Energy bounds for the spin-1 transverse-field Ising chain with bonds from the substitution A → AB, B → BBAA

An infinite chain has spins Sₙ of length 1 (ħ = 1). A bond of type A adds −SˣₙSˣₙ₊₁ to H, and one of type B adds −0.25 SˣₙSˣₙ₊₁. Each site adds −0.5 Sᶻₙ. The letters are those of the infinite word that A → AB, B → BBAA generates. Bound the ground-state energy per site, e.

Bounds are rounded outwards (lower ones down, upper ones up). Gaps come from the printed bounds.

The word begins ABBBAABBAABBAAABABBBAABB. The letter counts transform by [[1, 2], [1, 2]], with leading eigenvalue 3, so A and B have frequencies 1/2 and 1/2. Counting longer words in the substituted ones gives theirs likewise. Share each term equally among the windows of three spins that hold it. H is the sum of the windows' operators, so e is at least the mean of their lowest levels.

bonds | frequency | operator | lowest level
AA | 1/4 | −0.5 Sˣ₁Sˣ₂ − 0.5 Sˣ₂Sˣ₃ − (1/6) Sᶻ₁ − (1/6) Sᶻ₂ − (1/6) Sᶻ₃ | −1.0695
AB | 1/4 | −0.5 Sˣ₁Sˣ₂ − 0.125 Sˣ₂Sˣ₃ − (1/6) Sᶻ₁ − (1/6) Sᶻ₂ − (1/6) Sᶻ₃ | −0.7657
BA | 1/4 | −0.125 Sˣ₁Sˣ₂ − 0.5 Sˣ₂Sˣ₃ − (1/6) Sᶻ₁ − (1/6) Sᶻ₂ − (1/6) Sᶻ₃ | −0.7657
BB | 1/4 | −0.125 Sˣ₁Sˣ₂ − 0.125 Sˣ₂Sˣ₃ − (1/6) Sᶻ₁ − (1/6) Sᶻ₂ − (1/6) Sᶻ₃ | −0.5273

So e ≥ −0.7821.

From above, cut the chain into blocks in symmetrized ground states, so that cut bonds average to zero. For example, open blocks have ground energies −1.307 for A, −1.016 for B, −3.373 for AAA, −2.865 for AAB, −2.729 for ABA, −2.367 for ABB, −2.386 for BAB and −2.051 for BBB. Optimized cuts give e ≤ −0.604 for blocks of up to 2 spins, −0.717 for 4, −0.727 for 6, −0.734 for 8 and −0.736 for 10. With up to six, the main blocks are AAABA (33% of the spins), BBAAB (17%) and BAAAB (17%). After 6 substitutions A and B become blocks of 486 and 972 spins that tile the chain with the frequencies of A and B. On them, matrix-product states of bond dimension 16 have energies of at most −362.81 and −727.10, so the mean energy over the mean length gives e ≤ −0.7475.

In the optimized lower bounds below, each window may pass to the next any operator on their common spins, which can beat the shares printed above. A gap is the distance to −0.7475, as a fraction of |e| ≈ 0.7475.

spins | words | equal shares | gap | optimized | gap | time
3 | 4 | −0.7821 | 4.6% | −0.762 | 1.9% | 0.2 s
4 | 8 | −0.774 | 3.5% | −0.7518 | 0.58% | 1 s

Hence −0.7518 ≤ e ≤ −0.7475. The lower bound comes from the optimized windows of four spins in this table, by a separate certificate that is not printed.